Band bottom of a hexagonal array of antidots with space group P6̄m2

A particle in the infinite continuum has H = −∇²/(4π²) + V. The cell is spanned by two unit vectors 120° apart and a perpendicular one of length 0.8. With centres in fractional coordinates, V = 8 in a ball of radius 0.12 centred at (0, 0, 0); V = 4 in a ball of radius 0.25 centred at (1/3, 2/3, 0); and V = 0 elsewhere. Bound its least energy E₀.

Bounds are rounded outwards (lower ones down, upper ones up), and each term in a sum's upper bound is rounded up. Percentage widths come from the printed numbers.

The balls fill f = (4π/3)×0.12³/(0.8×√3/2) ≈ 0.010447 and (4π/3)×0.25³/(0.8×√3/2) ≈ 0.094469 of the cell. So ⟨V⟩ ≈ 0.46145, its variance is σ² ≈ 1.9672, and 0 ≤ E₀ ≤ 0.462. Wave vectors are listed in the reciprocal basis, so exp(2πi G·r) is periodic for integers G = (h, j, l), and |G|² = (4/3)[h² + hj + j² + 1.171875l²]. The ground state is periodic, and every wave but the constant has kinetic energy t = |G|² ≥ 4/3. Temple's bound is ⟨V⟩ − σ²/(4/3 − ⟨V⟩) ≥ −1.80, no better than min V. Capping all those t at 4/3 lowers H to 4/3 + V minus 4/3 times the projector on the constant. So E is a lower bound if 4/3 + V − E is positive, with harmonic mean at least 4/3. At E = 0.108 that mean is 1/(0.010447/(4/3 + 7.892) + 0.094469/(4/3 + 3.892) + 0.895084/(4/3 − 0.108)) ≈ 1.3339.

The Fourier coefficients are V(G) = Σ V f F S, where F = 3(sin x − x cos x)/x³ at x = 2π|G| × radius, and S is the mean of exp(−2πi G·r) over the centres. Let w sum |V(G)|² over a set of equivalent G, so that by Parseval the w total σ². Off the constant, H ≥ t, so by the Schur complement any E below 4/3 with Σ w/(t − E) ≤ ⟨V⟩ − E is a lower bound. Try E = −0.158, with F and w calculated from unrounded values:

G | count | t | x | F | S | w | w/(t + 0.158) ≤
(1, 0, 0) | 6 | 4/3 | 0.87, 1.81 | 0.926, 0.707 | 1, −0.5 − 0.866i | 0.3405 | 0.2284
(0, 0, 1) | 2 | 1.5625 | 0.94, 1.96 | 0.914, 0.664 | 1, 1 | 0.21421 | 0.1246
(1, 0, 1) | 12 | 139/48 | 1.28, 2.67 | 0.845, 0.446 | 1, −0.5 − 0.866i | 0.2573 | 0.0843
(1, 1, 0) | 6 | 4 | 1.51, 3.14 | 0.790, 0.304 | 1, 1 | 0.1964 | 0.0473
(2, 0, 0) | 6 | 16/3 | 1.74, 3.63 | 0.728, 0.172 | 1, −0.5 + 0.866i | 0.0239 | 0.0044
(1, 1, 1) | 12 | 5.5625 | 1.78, 3.70 | 0.717, 0.153 | 1, 1 | 0.1668 | 0.0292
(0, 0, 2) | 2 | 6.25 | 1.88, 3.93 | 0.687, 0.103 | 1, 1 | 0.0185 | 0.0029
(2, 0, 1) | 12 | 331/48 | 1.98, 4.12 | 0.659, 0.062 | 1, −0.5 + 0.866i | 0.0275 | 0.0039

The remaining 0.722, or 37% of σ², has t ≥ 91/12 and adds at most 0.0933. The total, 0.6183, is under ⟨V⟩ − E ≥ 0.6194, so E₀ ≥ −0.158, which is worse than 0.108, and even than min V.

Now keep all waves below t = Λ, and write [g] for a function's matrix in them. Schur's bound subtracts ([V²] − [V]²)/(Λ − E) from [V]. Capping the kinetic energy at Λ replaces [V] by [1/(Λ + V − E)]⁻¹ − Λ + E, since a positive g is at least [1/g]⁻¹. Either way, E is a lower bound if t plus that matrix has no eigenvalue below E.

waves | Λ | Ritz (upper) | Schur | capped | width/(⟨V⟩ − E₀) | time
1 | 4/3 | 0.47 | −0.58 | 0.10 | 140% | 3 ms
21 | 4 | 0.227 | −0.027 | 0.164 | 24% | 5 ms
47 | 6.90 | 0.211 | 0.149 | 0.179 | 12% | 8 ms
149 | 14.1 | 0.201 | 0.187 | 0.189 | 4.5% | 56 ms
393 | 26.9 | 0.1979 | 0.1930 | 0.1936 | 1.6% | 0.6 s
977 | 148/3 | 0.1973 | 0.1951 | 0.1952 | 0.80% | 10 s

So 0.1952 ≤ E₀ ≤ 0.1973. The table's percentages take ⟨V⟩ − E₀ as 0.26415. From 149 waves on, the width falls about as Λ^−1.4. The Ritz state has kinetic energy 0.11, and 0.26% and 1.6% of its weight in the two sets of balls, which fill 1.0% and 9.4%.

Second-order perturbation theory has Σw/t ≈ 0.2554 + 0.1371 + 0.0889 + 0.0491 + 0.0045 + 0.0300 + 0.0030 + 0.0040, plus at most 0.0953. Its energy, in [−0.206, −0.110], is provably too low.

At other strengths:

V scaled by | ⟨V⟩ | capped, one wave | E₀ from 393 waves
−1 | −0.461 | −6.684 | [−1.880, −1.857]
0.25 | 0.115 | 0.064 | [0.0860, 0.0866]
1 | 0.461 | 0.108 | [0.1936, 0.1979]
4 | 1.846 | 0.130 | [0.287, 0.306]